Free energy of the Blume–Capel model on the square lattice

The infinite square lattice has a site at each integer (x,y). Bonds join sites that differ by (1,0) or (0,1). Each site has a spin σ = +1, 0 or −1. The Boltzmann weight has a factor (3/4)^(σᵢσⱼ) for each bond and 4^(σᵢ²) for each site. Z sums these weights on a box of N sites with free boundaries. Bound p = lim (ln Z)/N, which is −βf per site.

Bounds are rounded outwards (lower ones down, upper ones up). Gaps and percentages come from the printed numbers.

Label sublattices by x + y mod 2, and give the states +, 0, − independent probabilities (1/3, 1/9, 5/9) on sublattice 0; (5/9, 1/9, 1/3) on sublattice 1. By Gibbs–Bogoliubov, p is at least any state's entropy plus its mean log weight, here 0.9369 − (8/81) ln(3/4) + (8/9) ln 4, so p ≥ 2.1975.

Order the sites by y, then x, and write the weight as a product of one factor W per site, which depends on that site and on a few earlier ones, its shield. Summing over the last site turns its W into a number R(shield), and so on backwards, so each site multiplies Z by between min R and max R. Moving a positive factor from some sites in one W to their translates in another leaves p unchanged, and can make R more even. Site 0 is the origin, and its shield is the first k of 1, 2, … = (−1,0), (0,−1), (1,−1), (2,−1), (3,−1), (−2,0), (4,−1), (−3,0). Shield states are listed up to reversing all spins.

With nothing moved, only the sites that interact with site 0 matter.
W = (3/4)^(σ₀σ₁ + σ₀σ₂) · 4^(σ₀²), so R(++) = 9/4 + 1 + 64/9 = 373/36, R(+0) = R(0+) = 3 + 1 + 16/3 = 28/3, R(+−) = R(00) = 2×4 + 1 = 9.
Hence 9 ≤ e^p ≤ 373/36, and 2.197 ≤ p ≤ 2.339.

At k = 3, move factors from 1 to 0; 2 to 0; 1,2 to 0,3 and 2,3 to 1,0.
W = (3/4)^(σ₀σ₁ + σ₀σ₂) · 4^(σ₀²) · (40/39)^(σ₀² − σ₁²) · (28/27)^(σ₀² − σ₂²) · (14/13)^(σ₀σ₃ − σ₁σ₂) · (57/58)^(σ₀σ₁ − σ₂σ₃), so R(+++) = 9.487, R(++0) = 9.645, R(++−) = 9.843, R(+0+) = 9.494, R(+00) = 9.660, R(+0−) = 2.839 + 0.975 + 6.061 = 9.875, R(+−+) = 4.4805 + 0.9950 + 4.0000 ≈ 9.476, R(+−0) = 9.629, R(+−−) = 9.834, R(0++) = 9.521, R(0+0) = 9.511, R(0+−) = 9.545, R(00+) = 9.532, R(000) = 9.509.
Hence, rounding outwards, 9.475 ≤ e^p ≤ 9.875, and 2.248 ≤ p ≤ 2.291.

At k = 4, move factors from 1 to 0; 2 to 0; 1,2 to 0,3; 1,3 to 0,4 and 2,3 to 1,0.
W = (3/4)^(σ₀σ₁ + σ₀σ₂) · 4^(σ₀²) · (27/26)^(σ₀² − σ₁²) · (31/30)^(σ₀² − σ₂²) · (14/13)^(σ₀σ₃ − σ₁σ₂) · (62/63)^(σ₀σ₄ − σ₁σ₃) · (46/47)^(σ₀σ₁ − σ₂σ₃). The 41 sums run from R(0+−−) = 2.877 + 0.947 + 5.745 = 9.569 to R(++++) = 2.2500 + 0.8984 + 6.6092 ≈ 9.758.
Hence, rounding outwards, 9.569 ≤ e^p ≤ 9.758, and 2.258 ≤ p ≤ 2.279.

Next, arbitrary moved factors are optimized for each side separately, the lower one by a local search. The upper bound is then the Markov entropy decomposition, which replaces the entropy per site by that of a site given its shield. Gaps are relative to Δ = p − 2.0228, the gain over uniformly random states, which is 0.245 at the midpoint of the best bounds.
k | shield states | p ≥ | p ≤ | gap/Δ | time
2 | 5 | 2.197 | 2.326 | 53% | 0.09 s
3 | 14 | 2.249 | 2.284 | 14% | 0.09 s
4 | 41 | 2.262 | 2.273 | 4.5% | 0.1 s
5 | 122 | 2.2635 | 2.2720 | 3.5% | 0.1 s
6 | 365 | 2.2658 | 2.2691 | 1.3% | 0.2 s
7 | 1,094 | 2.2662 | 2.2687 | 1.0% | 0.6 s
8 | 3,281 | 2.26697 | 2.26796 | 0.40% | 4 s

Adding (1,−1) at k = 3 divides the gap by 3.7, while adding (3,−1) at k = 5 removes 23% of it. The table's lower bounds first beat the product state's at k = 3. The Bethe approximation, 2.2628, lies 1.7% of Δ below the best lower bound. At k = 6, the upper bound is 2.339 with nothing moved, 2.3252 with one-site factors, 2.2694 with pairs and 2.2691 with triples, as with all factors.

The local distribution that attains the k = 8 upper bound has, uncertified, ⟨σᵢσⱼ⟩ = −0.268 and ⟨σᵢ²⟩ = 0.905, against −0.049 and 0.889 in the product state. With the weight 4^(σᵢ²) changed to w^(σᵢ²), w = 40/11 gives p ≤ 2.18213 and w = 22/5 gives p ≤ 2.35460. As p is convex in ln w, with slope ⟨σᵢ²⟩, chords to p ≥ 2.26697 prove 0.890 ≤ ⟨σᵢ²⟩ ≤ 0.920, averaged over sites.